Be³⁺ in a cavity of radius 4 and in an electric field of 0.15, m = 2: a short moment bootstrap, with its complete proof

An electron moves at distance r from a nucleus of charge 4 fixed at the origin. An electric field of 0.15 is parallel to z. A hard wall confines it to r ≤ 4. E is the lowest level with angular momentum 2 about the z axis. In atomic units
  H = −∇²/2 + V, with V = 3z/20 − 4/r.
A large variational calculation gives a computed E, which guides the searches but is not used in the proofs. The task is to bound E from both sides without a basis set, by a proof that can be checked by hand.

The configurations are |z| ≤ r with r ≤ 4. The lowest state is unique and has no nodes beyond those that its symmetry forces, so it is χ times a function of r and z, where χ = (x + iy)². As ∇²χ = 0, ∇²(χf) = χΔf, where Δf = ∇²f + 2∇χ·∇f/χ. Then
  |∇r|² = 1, |∇z|² = 1, ∇r·∇z = z/r, Δr = 6/r, Δz = 0.

Let ψ be the lowest state, ⟨X⟩ the mean of X with weight |ψ|², and g = ∇ ln(ψ/χ). For any function f, ⟨f(H − E)⟩ = 0, which after integrating by parts reads
  ⟨f|g|²/2 + f(V − E) − Δf/4⟩ = 0.
For any vector field Y, integrating by parts gives
  ⟨Y·g + div Y/2⟩ = 0,
where div includes the weight |χ|², so that div(h∇v) = ∇h·∇v + hΔv. Here Y and ∇f must stay bounded near the charges, have no jumps, and grow at most like a power, so that no boundary term is left. The bootstrap keeps a few of these identities, forgets that they come from a wave function, and allows any probability distribution of the configuration and of g that satisfies them. The bound is the lowest energy of any allowed distribution. An identity that this distribution already satisfies can't improve it alone. One that it violates may not either, if other distributions tie with it. To prove a bound, add the identities with multipliers, so that f and Y become sums. Completing the square in g gives
  ⟨f(V − E) − Δf/4 + div Y/2 − |Y|²/(2f)⟩ ≤ 0, provided that f ≥ 0.
So if the function in these brackets is nowhere negative with E₀ in place of E, then (E − E₀)⟨f⟩ ≥ 0, and E ≥ E₀. “Proved” means that this was verified rigorously for all configurations by Bernstein subdivision. Proved bounds are rounded outwards. Limits are for ε → 0⁺, and a vanishing probability can still add to a mean that is large there. The distributions are rounded, so they meet even the kept identities only to within about 3% of their terms.

Each round scans a list of 18 simple identities for single additions, taking each f with its matching Y. It also looks for groups, by adding all the identities up to some degree and, if they gain, dropping the least useful in turn. It sets aside additions that gain too little, are numerically doubtful, or would bring more than 6 new identities or 9 in all. Of the rest it keeps the one with the largest estimate of ln(old gap/new gap)/(n + 1), even if another has a better bound. Here n is the number of identities added, and the gap is to the computed E. Any other additions shown are picked afterwards, and only if their bounds are worse and don't nearly tie. The tests on the distributions also come afterwards, and play no part in the choice.

Start with (1) and (2):
  (1) f = 1: ⟨|g|²⟩/2 + 3⟨z⟩/20 − 4⟨1/r⟩ − E = 0.
  (2) Y = ∇r: ⟨∇r·g⟩ + 3⟨1/r⟩ = 0.
With f = 1 and Y = 1.34∇r, E ≥ −1.5 is proved.
The allowed distribution with the lowest energy is about this one (computed), which no wave function has:
  probability 1 at r = 4, z = −4 (at the wall, along −z), with g = −1.34∇r
  probability 0.19ε at r = ε, z = 0 (at the origin, at 90° to +z), with g = −1.34∇r

Round 1. Some of the candidate identities, tested on this distribution with E = −1.5:
  (3) Y = ∇z: ⟨∇z·g⟩ = 0.
    Here the left side is 1.34.
  (4) Y = r∇z: ⟨r∇z·g⟩ + ⟨z/r⟩/2 = 0.
    Here the left side is 5.36 − 0.50 ≈ 4.86.
Adding identities to those kept so far would give (computed):
  (3): E ≥ −1.13
  (4): E ≥ −1.01
Keep (4). The optimum is near f = 1 and Y = 1.33∇r + 0.124r∇z.
The search goes on, and adds identities in one more round. A short proof is then sought for each round in turn, from the last back, and this is the latest round that gives one. The best bound proved along the way, by Bernstein subdivision, is E ≥ −0.946, with f = 1 − 0.042r² and Y = (1.64 − 0.3r)∇r + (0.184r − 0.04r²)∇z.

For a short proof, settle for E₀ = −1.04. Try larger and larger scales for the multipliers, rounding them to whole numbers one at a time and optimizing the rest again. The shortest proof found has f = 24 and Y = 32∇r + 3r∇z. Then
  Δf = 0
  div Y = 192/r + 3z/r
  |Y|² = 1024 + 192z + 9r²
  U = f(V − E₀) − Δf/4 + div Y/2 = 24.96 + 1.5z/r + 3.6z
No term of f is negative, so it remains to show that 2fU ≥ |Y|². Multiply by D = 25r, which is positive:
  2DU = 1248r + 75z + 180rz
  D|Y|² = 25600r + 4800rz + 225r³
  N = D(2fU − |Y|²) = 4352r + 1800z − 480rz − 225r³
Take out factors that can't be negative in any configuration:
  N = 30r(r − z) + 450(4 − r)(r + z) + 15r(32 + 15r)(4 − r) + 632r
In the final forms, every term is a product of squares and of factors that are nonnegative in the allowed ranges, so N ≥ 0 everywhere, and E ≥ −1.04.

For an upper bound, try ψ = χP, with P equal to (4 − r) times a polynomial. With the parameters optimized (computed), a constant polynomial gives −0.375. Add up to three more terms, one at a time, for as long as each closes at least 5% of the gap to the computed E and leaves the working short.
For the first of them, eight candidates are tried. The best, and a few of those that do clearly worse, would give:
  r: −0.691
  rz: −0.398
  r²: −0.643
Keep r.
The other seven are tried for the next term, and are listed in the same way:
  z: −0.707
  rz: −0.701
  r²: −0.770
  z²: −0.691
  rz²: −0.692
Keep r².
The other six are tried for the next term, and are listed in the same way:
  z²: −0.770
  r³: −0.785
  r²z: −0.774
Keep r³.

Take S = 0 and P = (106 − 78r + 21r² − 2r³)(4 − r). By the variational principle E ≤ ⟨WP² + |∇P|²/2⟩/⟨P²⟩, where ⟨X⟩ is now the mean of X with weight |χ|². Here
  W = V + ΔS/2 − |∇S|²/2 = 3z/20 − 4/r
  P² = 179776 − 354464r + 312100r² − 160024r³ + 52184r⁴ − 11068r⁵ + 1489r⁶ − 116r⁷ + 4r⁸
  |∇P|²/2 = (418 − 324r + 87r² − 8r³)²/2
Averaged over directions with weight |χ|², z → 0. The radial integral has the weight r⁶, with r from 0 to 4. Every integrand is then a polynomial.
With the exact means, ⟨P²⟩ = 6928/117 and ⟨WP² + |∇P|²/2⟩ ≈ −46.45, which proves E ≤ −0.784.

Together, −1.04 ≤ E ≤ −0.784, a window of 0.256.